Sturmian bounds for He₄H₂⁹⁺ as a piece of the body-centred cubic lattice

Nuclei 1–6, of charges 1, 2, 2, 1, 2, 2, are fixed at (0,1,0), (1,0,1), (1,2,1), (2,1,0), (3,0,1) and (3,2,1), in units of 1/√3. An electron in ℝ³, at distances r₁, …, r₆ from them, has H = −½Δ − 1/r₁ − 2/r₂ − 2/r₃ − 1/r₄ − 2/r₅ − 2/r₆ in atomic units. We enclose its ground energy E.

Bounds are rounded outwards (lower ones down, upper ones up), and the ratios Mv/v up for E's lower bound and down for its upper one. Gaps and percentages of −E come from the printed bounds.

The point group Cs makes the sites within {2,3} and {5,6} equivalent. The table gives the distances Rᵢⱼ, the potential of the other charges Zⱼ, and ⟨H⟩ (rounded up) in each nucleus's own 1s orbital. Distances, overlaps and matrices are shown rounded, but used unrounded.
site | to 1 | to 2 | to 3 | to 4 | to 5 | to 6 | Σ Zⱼ/Rᵢⱼ | 1s energy
1 | 0 | 1 | 1 | 1.15 | 1.91 | 1.91 | 6.95 | −6.05
2 | 1 | 0 | 1.15 | 1 | 1.15 | 1.63 | 6.69 | −8.45
4 | 1.15 | 1 | 1 | 0 | 1 | 1 | 8.87 | −7.01
5 | 1.91 | 1.15 | 1.63 | 1 | 0 | 1.15 | 6.21 | −8.03
Site 2 gives E ≤ −8.45, and merging all 10 units of charge gives E ≥ −50.

In the inner product of −½Δ + k²/2, k/rᵢ = Σₙ Pᵢₙ/n, where Pᵢₙ projects on the n² Sturmians of shell n about site i (hydrogen orbitals, all with exponent k). So H ≥ −k²/2 exactly when K = Σ ZᵢPᵢₙ/n is at most k (Birman–Schwinger). Past shell N, replacing 1/n by 1/(N+1) raises K and gives a lower bound on E, while replacing it by 0 gives an upper bound. As Σₙ Pᵢₙ = 1, either leaves a finite matrix.

For N = 1, K ≤ 5 + ½Σ ZᵢPᵢ₁, and that sum's nonzero eigenvalues are those of Mᵢⱼ = S(Rᵢⱼ)Zⱼ, with the overlap S(R) = (1+kR)e^(−kR). For a positive v, the top one lies between the least and greatest (Mv)ᵢ/vᵢ (Collatz–Wielandt). At k = 6.1, S(1) = 0.016, S(1.15) = 0.0070, S(1.63) = 0.00052 and the rest are under 0.0005. Here are M, with its columns summed over equivalent sites, and a v:
M | 1 | 2,3 | 4 | 5,6 | v | Mv/v
1 | 1 | 0.064 | 0.007 | <0.001 | 1 | 1.072
2 | 0.016 | 2.014 | 0.016 | 0.015 | 1 | 2.061
4 | 0.007 | 0.064 | 1 | 0.064 | 1 | 1.135
5 | <0.001 | 0.015 | 0.016 | 2.014 | 1 | 2.046
So K ≤ 5 + 2.061/2 ≤ 6.1, and E ≥ −18.605.
For the upper bound, K ≥ Σ ZᵢPᵢ₁. At k = 2.9, S(1) = 0.215, S(1.15) = 0.153, S(1.63) = 0.050 and S(1.91) = 0.025. Here are M, with its columns summed over equivalent sites, and a v:
M | 1 | 2,3 | 4 | 5,6 | v | Mv/v
1 | 1 | 0.858 | 0.153 | 0.102 | 3 | 3.140
2 | 0.215 | 2.306 | 0.215 | 0.406 | 6 | 2.930
4 | 0.153 | 0.858 | 1 | 0.858 | 5 | 2.980
5 | 0.025 | 0.406 | 0.215 | 2.306 | 5 | 3.022
So K reaches 2.930 ≥ 2.9, and E ≤ −4.205.

More shells, with k tuned, give these bounds in interval arithmetic. Only functions invariant under Cs are needed, as the ground state is positive.
N | functions | tail 10/(N+1) | lower | upper | gap/(−E) | time
1 | 4 | 5 | −18.2 | −4.3 | 141% | 40 ms
2 | 18 | 10/3 | −11.7 | −6.6 | 52% | 30 ms
3 | 48 | 5/2 | −10.3 | −8.6 | 17% | 30 ms
4 | 100 | 2 | −10.01 | −9.57 | 4.5% | 40 ms
6 | 294 | 10/7 | −9.913 | −9.815 | 0.99% | 0.1 s
8 | 648 | 10/9 | −9.892 | −9.846 | 0.47% | 0.6 s
11 | 1584 | 5/6 | −9.883 | −9.864 | 0.19% | 4.1 s
From N = 6 to 11 the gap falls like N^−2.7. The upper bound passes site 2's −8.45 by N = 3. An uncertified Ritz calculation in 330 Gaussians gives −9.875.

A cut only misprices the weight beyond it. Here, uncertified, are the N = 11 trial state's weights ⟨Pᵢₙ⟩ in percent, the Gaussians' ⟨1/rᵢ⟩ = −∂E/∂Zᵢ, and the same derivative of the N = 2 lower bound.
site | n=1 | 2 | 3 | 4 | 5 | n>5 | ⟨1/rᵢ⟩ | at N=2
1 | 3.4 | 16.7 | 34.5 | 28.5 | 10.1 | 6.8 | 0.904 | 1.43
2 | 19.8 | 29.0 | 30.3 | 15.3 | 2.7 | 2.9 | 1.34 | 2.17
4 | 20.2 | 41.7 | 29.5 | 4.8 | 1.4 | 2.4 | 1.43 | 1.60
5 | 11.0 | 21.8 | 32.3 | 23.7 | 6.8 | 4.4 | 1.10 | 1.94
So ⟨−½Δ⟩ ≈ −9.875 + 0.904 + 4×1.34 + 1.43 + 4×1.10 ≈ 2.2. Cutting only some sites from 8 shells to 2 drops the lower bound from −9.892 to −10.54 for {5,6} (6.6% of −E), −10.27 for {2,3} (3.8%), −10.06 for {1} (1.7%) and −9.929 for {4} (0.38%).